Bosons with frustrated hopping on the trellis lattice at filling 2/3

Each site of the infinite trellis lattice (the 3.3.3.4.4 tiling, of ladders joined by zigzag bonds) holds any number of bosons, n = b†b. A site has 2 leg bonds, 1 rung bond and 2 zigzag bonds.
H = Σ_leg K_ij + ½ Σ_rung K_ij + ½ Σ_zigzag K_ij + Σ u_i, with K_ij = b_i†b_j + h.c. and u = 10n(n − 1).
Bound e, the lowest energy per site at mean density ⟨n⟩ = 2/3.

Bounds and percentage ranges are rounded outwards (lower ends down, upper ends up). Gaps and other percentages come from the printed numbers.

Anderson's bound writes H as a sum of overlapping cluster Hamiltonians h, each at least its lowest level. A chemical potential handles the density: replacing u by v = u − 1.3n shifts e by −13/15. Each h conserves N = Σ n, so small N can be diagonalized (levels at or near the minimum are rounded down, to certified floors). For the tail of large N, h is bounded by a sum of one-site floors, since ±K_ij ≤ n_i + n_j.
A leg bond has h = K₁₂ + (2/7)(v₁ + v₂). On |0, 2⟩, |1, 1⟩, |2, 0⟩ it is [174/35, √2, 0; √2, −26/35, √2; 0, √2, 174/35]. For N = 0…2 the lowest levels are 0, −1.371, −1.3734. For whole n the floor is (20/7)n² − (148/35)n ≥ 5n − 246/35 on each end, so h ≥ 5N − 492/35, which is at least 0.9428 from N = 3 on.
A rung bond has 1/2 times the h of a leg bond.
A zigzag bond has 1/2 times the h of a leg bond.
So e ≥ 13/15 − 1.3734 + 1/2 × (−0.6867) − 0.6867 ≥ −1.537.

For the star of bonds around a site, let h be 0.53u − 0.3n at the centre, plus the mean of 0.28u − 0.03n + K over its 2 leg neighbours, plus 0.06u + 0.03n + 0.25K for its rung neighbour, plus the mean of 0.13u + 0.06n + 0.5K over its 2 zigzag neighbours. For N = 0…8 the lowest levels are 0, −0.994, −1.291, −1.41, −1.4131, −1.292, −0.916, 0.187, 1.459. For whole n the floor is 5.3n² − 7.35n ≥ 2n − 4.05 on the centre, 1.4n² − 1.915n ≥ 2n − 2.515 on each of 2 tips, 0.6n² − 0.82n ≥ 2n − 3.24 on one tip and 0.65n² − 0.87n ≥ 2n − 3.14 on each of 2 tips, so h ≥ 2N − 18.6, which is at least −0.6 from N = 9 on. The stars add up to H with u replaced by u − 0.24n, so e ≥ 0.16 − 1.4131 ≥ −1.254.

Trial states bound e from above. The best Gutzwiller product of one-site states that was found has probabilities P(0), P(1), … ≈ 0.340, 0.654, 0.006, <0.001, … with |⟨b⟩| = 0.56; its phases are optimized over a 4-site cell. From its unrounded amplitudes, on-site energy 0.1252 and hopping −0.7897 give e ≤ −0.664. Products of clusters of 2 sites, holding 1/2 of the leg bonds, give −0.708. Those of 3 sites, holding 2/3 of the leg bonds, give −0.724. Those of 4 sites, holding 3/4 of the leg bonds, give −0.733.

In the table, a cluster's bonds first have equal weights within a class, each with its share of its ends. Then each u, n and bond gets its own weight. The chemical potential is optimized for every entry. Sectors up to the listed N (lower for a row's smaller clusters) are certified one by one. A star's rim is the bonds among its tips. Gaps from the reweighted bounds to −0.733 are relative to T = 0.867, the size of the hopping energy in the cluster product.
clusters | sites | N ≤ | states in the largest sector | e ≥ (equal) | e ≥ (reweighted) | gap | seconds
bonds | 2, 2, 2 | 24 | 25 | −1.535 | −1.535 | 93% | 0.3
pairs of adjacent bonds of one class + rung bonds | 3, 3, 2 | 5 | 21 | −1.508 | −1.505 | 89% | 0.1
triangles + rung bonds | 3, 2 | 6 | 28 | −1.147 | −1.066 | 38% | 0.2
4-rings + zigzag bonds | 4, 2 | 7 | 120 | −1.470 | −1.435 | 81% | 0.1
two triangles on one bond + rung bonds | 4, 2 | 7 | 120 | −1.156 | −1.052 | 37% | 0.2
stars | 6 | 9 | 2002 | −1.254 | −1.253 | 60% | 4
stars with their rims | 6 | 11 | 4368 | −1.002 | −0.930 | 23% | 55

Once averaged over the lattice's symmetries, a state has the same ⟨n⟩, ⟨u⟩ and ⟨K⟩ throughout each class, and reweighting exploits that. The optimum of the equally weighted stars with their rims has these uncertified averages:
part | averages | its best share of the class's u or K
α: 1 site of degree 5 | ⟨n⟩ = 0.71, ⟨u⟩ = 0.22 | 0.48
β: 2 sites of degree 2 | ⟨n⟩ = 0.78, ⟨u⟩ = 0.21 | 0.37
γ: 1 site of degree 1 | ⟨n⟩ = 0.70, ⟨u⟩ = 0.23 | 0.09
δ: 2 sites of degree 3 | ⟨n⟩ = 0.53, ⟨u⟩ = 0.04 | 0.06
2 leg bonds α–β | ⟨K⟩ = −0.82 | 0.95
1 rung bond α–γ | ⟨K⟩ = −0.91 | 1.00
2 zigzag bonds α–δ | ⟨K⟩ = −0.02 | 0.57
2 zigzag bonds β–δ | ⟨K⟩ = −0.22 | 0.43
1 leg bond δ–δ | ⟨K⟩ = −0.99 | 0.05
After reweighting, ⟨u⟩ = 0.15 to 0.16 on sites, ⟨K⟩ = −0.84 on leg bonds, ⟨K⟩ = −0.75 on rung bonds and ⟨K⟩ = −0.10 on zigzag bonds. Leaving the weights of n, of u or of the bonds unoptimized gives −0.939, −0.950 or −0.961. With all weights free, also making equivalent sites agree on every P(n) up to n = 4 adds nothing visible. At the reweighted optimum (−0.930) the 6-site cluster has N = 4, and P(n) ≈ 0.341, 0.651, 0.008, <0.001, … on a site of degree 5, against 0.340, 0.653, 0.007, <0.001, … in the cluster product. Thus −0.930 ≤ e ≤ −0.733, and the Gutzwiller bound is too high by 7.9% to 31% of T.

With the hopping scaled by s, using reweighted two triangles on one bond + rung bonds:
s | e ≥ | Gutzwiller e ≤ | its largest |⟨b⟩|
1/4 | −0.226 | −0.144 | 0.49
1/2 | −0.478 | −0.302 | 0.51
3/4 | −0.754 | −0.475 | 0.54
5/4 | −1.369 | −0.870 | 0.59
3/2 | −1.702 | −1.095 | 0.61
2 | −2.405 | −1.597 | 0.66
As e is concave in s, the true hopping energy at s = 1 is at least (−2.405 + 0.733)/1 = −1.672 and at most (−0.733 + 0.226)/0.75 = −0.676.